How many s, p, d, f and g electrons does Ra²⁺ have?

The radium ion Ra²⁺ has 86 electrons and a fixed nucleus, with H = Σᵢ(−½∇ᵢ² − 88/rᵢ) + W (continuum, nonrelativistic, atomic units), where W sums 1/rᵢⱼ over 3655 pairs. Let n count the electrons with orbital angular momentum l. Bound ⟨n⟩ in an exact ground state, of energy E.

Bounds are rounded outwards (lower ones down, upper ones up). The gap and percentages come from the printed numbers.

The Hartree–Fock determinant [Xe] 4f¹⁴ 5d¹⁰ 6s² 6p⁶ ¹S gives E ≤ −23093. So for any number t, a lower bound L on H + tn gives, in the ground state, t⟨n⟩ ≥ L − E ≥ L + 23093. Smearing the 86 electrons to Gaussians of width s lowers their repulsion, and their difference from a screening charge (charges q shaped like exp(−r²/a²)) has a positive Coulomb energy. Dropping that square gives Onsager's inequality W ≥ Σᵢu(rᵢ) − D, with u(r) = maxₛ[Σq erf(r/√(a² + s²))/r − 1/(√(2π)s)] and D = ΣΣqq′/√(π(a² + a′²)). That leaves independent electrons, whose lowest levels we add up. At t = 0, (q, a) = (4, 0.025), (15.7, 0.092), (37.7, 0.29), (27.1, 0.93) gives D ≤ 8946.12 (the unrounded sum of self-energies near 255, 1069, 1955, 315 and cross terms near 743, 585, 131, 2195, 514, 1183). At a few radii, with one term for each Gaussian and the smeared electron's self-energy last, adding the terms as rounded:

r | best s | u(r) | screened charge 88 − ru
0.01 | 0.012 | 156 + 190 + 147 + 33 − 33 = 493 | 83.1
0.03 | 0.017 | 112 + 183 + 146 + 33 − 23 = 451 | 74.5
0.1 | 0.036 | 39.9 + 133.1 + 140.1 + 32.7 − 11.1 = 334.7 | 54.5
0.3 | 0.085 | 13.3 + 52.3 + 105.5 + 31.7 − 4.7 = 198.1 | 28.6
1 | 0.31 | 4.00 + 15.70 + 37.67 + 23.06 − 1.29 = 79.14 | 8.9
3 | 1.2 | 1.33 + 5.23 + 12.56 + 8.99 − 0.33 = 27.78 | 4.7

Lower bounds on the filled levels of −½∇² − 88/r + u are 1s² −3394.46, 2s² −587.76, 2p⁶ −569.35, 3s² −147.62, 3p⁶ −138.33, 3d¹⁰ −120.57, 4s² −37.18, 4p⁶ −32.89, 4d¹⁰ −24.82, 4f¹⁴ −13.68, 5s² −8.68, 5p⁶ −7.04, 5d¹⁰ −4.17, 6s² −2.11, 6p⁶ −1.68, so E ≥ −14538.48 − 8946.12 ≥ −23485. That gap, 392 or 1.7% of the upper bound's size, gets divided by t, so t can't be small, while a large t distorts the atom.

The term tn shifts every level of one l by t, so t > 0 bounds the count from below and t < 0 from above. Each time the screening is refitted and the levels are refilled. An l that the determinant leaves empty is only lowered. The table has the best t tried from a round series, and, if that gives information, a smaller and a larger one.

l | t | L | count
s | 100 | −22794 | ≥ 2.9
s | 200 | −22293 | ≥ 4.0
s | 500 | −21093 | ≥ 4.0
s | −20 | −23960 | ≤ 43.4
s | −50 | −25078 | ≤ 39.7
s | −100 | −27643 | ≤ 45.5
p | 70 | −22398 | ≥ 9.9
p | 150 | −21447 | ≥ 10.9
p | 300 | −20533 | ≥ 8.5
p | −20 | −24273 | ≤ 59.0
p | −50 | −25827 | ≤ 54.7
p | −100 | −29095 | ≤ 60.1
d | 50 | −22663 | ≥ 8.6
d | 100 | −22163 | ≥ 9.3
d | 200 | −21677 | ≥ 7.0
d | −15 | −24098 | ≤ 67.0
d | −30 | −24841 | ≤ 58.3
d | −70 | −27270 | ≤ 59.7
f | 3000 | −23201 | ≥ −0.1 (no information)
f | −20 | −24172 | ≤ 54.0
f | −50 | −25530 | ≤ 48.8
f | −100 | −28398 | ≤ 53.1
g | −15 | −23710 | ≤ 41.2
g | −30 | −24148 | ≤ 35.2
g | −70 | −25963 | ≤ 41.0

With the s levels raised by 200, (q, a) = (3.6, 0.024), (14.1, 0.086), (35, 0.27), (32.1, 0.9) gives D ≤ 8594.51 and, per electron, the lower bounds 1s² −3206.39, 2p⁶ −579.16, 2s² −397.07, 3p⁶ −145.00, 3d¹⁰ −127.73, 4p⁶ −36.55, 4d¹⁰ −28.53, 4f¹⁴ −17.48, 5p⁶ −8.03, 5d¹⁰ −4.96, 6p⁶ −1.67, 5f⁸ −1.40, so H + tn ≥ −13697.50 − 8594.51 ≥ −22293. Compared with t = 0, the filling has 8 more in 5f, with 2 fewer in 3s, 2 fewer in 4s, 2 fewer in 5s and 2 fewer in 6s. Hence the s count is ≥ (−22293 + 23093)/200 ≥ 4.0.

With the p levels lowered by 50, (q, a) = (4.5, 0.027), (18.9, 0.1), (30.1, 0.35), (27.8, 2.3) gives D ≤ 6741.17 and, per electron, the lower bounds 1s² −3432.18, 2p⁶ −657.12, 2s² −625.94, 3p⁶ −226.80, 3s² −186.01, 3d¹⁰ −159.29, 4p⁶ −114.07, 5p⁶ −77.55, 4s² −68.28, 6p⁶ −63.04, 4d¹⁰ −56.36, 7p⁶ −56.17, 8p⁶ −52.92, 9p⁶ −51.56, 10p⁶ −50.99, 11p⁴ −50.70, so H + tn ≥ −19085.44 − 6741.17 ≥ −25827. Compared with t = 0, the filling has 6 more in 7p, 6 more in 8p, 6 more in 9p, 6 more in 10p and 4 more in 11p, with 14 fewer in 4f, 2 fewer in 5s, 10 fewer in 5d and 2 fewer in 6s. Hence the p count is ≤ (−25827 + 23093)/(−50) ≤ 54.7.

With the f levels lowered by 50, (q, a) = (5.6, 0.03), (23.4, 0.13), (26.7, 0.37), (27.7, 1.5) gives D ≤ 7573.13 and, per electron, the lower bounds 1s² −3424.82, 2s² −614.64, 2p⁶ −596.63, 3s² −169.69, 3p⁶ −160.59, 3d¹⁰ −143.63, 4f¹⁴ −82.43, 5f¹⁴ −59.94, 4s² −55.45, 6f¹⁴ −52.76, 4p⁶ −51.23, 7f⁸ −51.01, so H + tn ≥ −17956.10 − 7573.13 ≥ −25530. Compared with t = 0, the filling has 14 more in 5f, 14 more in 6f and 8 more in 7f, with 10 fewer in 4d, 2 fewer in 5s, 6 fewer in 5p, 10 fewer in 5d, 2 fewer in 6s and 6 fewer in 6p. Hence the f count is ≤ (−25530 + 23093)/(−50) ≤ 48.8.

Taking the best rows, and that each count lies between 0 and 86:

l | determinant | certified
s | 2 + 2 + 2 + 2 + 2 + 2 | 4.0 to 39.7
p | 6 + 6 + 6 + 6 + 6 | 10.9 to 54.7
d | 10 + 10 + 10 | 9.3 to 58.3
f | 14 | 0.0 to 48.8
g | 0 | 0.0 to 35.2

The lower bounds account for 24.2 of the 86 electrons, or 28%. The table shows a positive mean count for s, p and d, and leaves that open for f and g.